Consistent marginals for the spin-(1, ½, 1) Heisenberg chain of linked isosceles triangles

Each cell n ∈ ℤ has spins aₙ, bₙ and cₙ of lengths 1, ½ and 1 (ħ = 1), and

H = Σₙ [aₙ·bₙ + bₙ·cₙ + 1.5 aₙ·cₙ + 0.5 cₙ·aₙ₊₁].

Bound the ground-state energy per cell, e, by requiring a cluster's density matrix to look translation invariant.

Gaps and percentages come from the printed, rounded numbers, unless stated otherwise.

On the consecutive sites a₁, b₁, c₁, a₂, b₂, c₂, a₃ (written a₁…a₃), sharing each term equally among its copies gives

K = (1/2) (a₁·b₁ + a₂·b₂ + b₁·c₁ + b₂·c₂) + (3/4) (a₁·c₁ + a₂·c₂) + (1/4) (c₁·a₂ + c₂·a₃),

whose translates add up to H. The lowest sectors of K begin at −3.2997 for total spin 0 (21 multiplets), −3.291 for 1 (51) and −3.193 for 2 (55). So e ≥ −3.2997 (bounds are verified and rounded outwards). Averaged over translations, the true state has the same reduced density matrix (marginal) on a₁…a₂ and a₂…a₃, and minimizing ⟨K⟩ under that condition raises the bound to −3.2246. To see what matters, each row below requires one more operator to have the same mean on all its copies in the cluster. Each was picked for its gain and simplicity, from up to 13 tried at that step.

operator | copies' means in the previous optimal density matrix | e ≥ | part of the full gain so far | lost if only this row is dropped (from unrounded values)
cₙ·aₙ₊₁ | −0.70, −1.38 | −3.2742 | 34% | 27%
bₙ·cₙ | 0.46, −0.33 | −3.2418 | 77% | 7%
{aₙ·aₙ₊₁, aₙ₊₁·cₙ} (anticommutator) | −2.54, −2.32 | −3.2387 | 81% | 1%
(aₙ·aₙ₊₁)(bₙ·cₙ) | −0.002, 0.066 | −3.2373 | 83% | under 0.1%
{bₙ·aₙ, aₙ·cₙ} (anticommutator) | 0.74, 0.57 | −3.2354 | 86% | 13%
(aₙ·cₙ)² | 3.17, 3.05 | −3.2284 | 95% | 10%
bₙ·aₙ₊₁ | −0.004, −0.075 | −3.2278 | 96% | 0.7%

The multipliers of these conditions add terms that cancel between translates. Rounded, they give the certificate

K′ = 0.5 a₁·b₁ + 0.5 a₂·b₂ + 0.22 b₁·c₁ + 0.78 b₂·c₂ + 0.75 a₁·c₁ + 0.75 a₂·c₂ + 0.36 c₁·a₂ + 0.14 c₂·a₃ − 0.02 {a₁·a₂, a₂·c₁} + 0.02 {a₂·a₃, a₃·c₂} + 0.01 (a₁·a₂)(b₁·c₁) − 0.01 (a₂·a₃)(b₂·c₂) + 0.11 {b₁·a₁, a₁·c₁} − 0.11 {b₂·a₂, a₂·c₂} + 0.11 (a₁·c₁)² − 0.11 (a₂·c₂)² + 0.02 b₁·a₂ − 0.02 b₂·a₃.

The lowest sectors of K′ begin at −3.211 for total spin 0, −3.2307 for 1 and −3.199 for 2. So e ≥ −3.2307. The last row's −3.2278 uses the multipliers before rounding, and the full −3.2246 uses all the conditions, in separate certificates.

Matrix-product states of bond dimension χ give e ≤ −2.906 (χ = 2), −3.147 (χ = 4), −3.161 (χ = 8), −3.168 (χ = 16) and −3.169 (χ = 32). The best product state found has −2.083, so the correlation energy is about 1.086. The table's three lower bounds impose no condition, equal means for the terms of H, and equal marginals. The gap from the third to −3.169 is given relative to the correlation energy.

best cluster tried of each length | states | no condition | terms of H | marginals | gap | time
a₁…a₂ | 54 | −3.425 | −3.425 | −3.425 | 24% | 0.3 s
c₁…a₃ | 162 | −3.307 | −3.307 | −3.307 | 13% | 0.07 s
a₁…c₂ | 324 | −3.394 | −3.309 | −3.307 | 13% | 0.1 s
a₁…a₃ | 972 | −3.2997 | −3.230 | −3.2246 | 5.1% | 0.2 s
a₁…b₃ | 1944 | −3.632 | −3.230 | −3.219 | 4.6% | 0.5 s
a₁…c₃ | 5832 | −3.282 | −3.214 | −3.210 | 3.8% | 5 s

Hence −3.210 ≤ e ≤ −3.169. The lower bound comes from the marginals on a₁…c₃, by a separate certificate that is not printed. On a₁…c₃, operators outside H close 9% of the gap left at −3.214.

uncertified mean (a selection) | optimum on 7 spins | on 9 | trial state
aₙ·bₙ | −0.147 | −0.096 | −0.096
bₙ·cₙ | −0.092 | −0.096 | −0.096
aₙ·cₙ | −1.692 | −1.726 | −1.746
cₙ·aₙ₊₁ | −0.896 | −0.857 | −0.717
{aₙ·aₙ₊₁, aₙ₊₁·cₙ} | −2.460 | −2.496 | −2.460
(aₙ·aₙ₊₁)(bₙ·cₙ) | −0.072 | −0.073 | −0.052
{bₙ·aₙ, aₙ·cₙ} | 0.310 | 0.183 | 0.183
(aₙ·cₙ)² | 3.096 | 3.196 | 3.258

The optimum has entropy 2.20 bits on a₁…a₃ but 3.01 on a₁…a₂, a drop that no translation-invariant state can have. On a₁…c₃ the drop is 0.87 bits.

With coefficient g on O = cₙ·aₙ₊₁, equal marginals within a₁…b₃ and freshly optimized trial states with χ ≤ 16 give:

g | e ≥ | e ≤ | product state | gap | ⟨O⟩ at the optimum | in the trial state
0.25 | −3.0497 | −3.0403 | −1.8333 | 0.78% | −0.437 | −0.330
0.5 | −3.219 | −3.168 | −2.083 | 4.7% | −0.881 | −0.713
0.75 | −3.473 | −3.404 | −2.333 | 6.4% | −1.121 | −1.093
1 | −3.772 | −3.695 | −2.583 | 6.9% | −1.265 | −1.222
1.5 | −4.455 | −4.349 | −3.083 | 8.4% | −1.453 | −1.381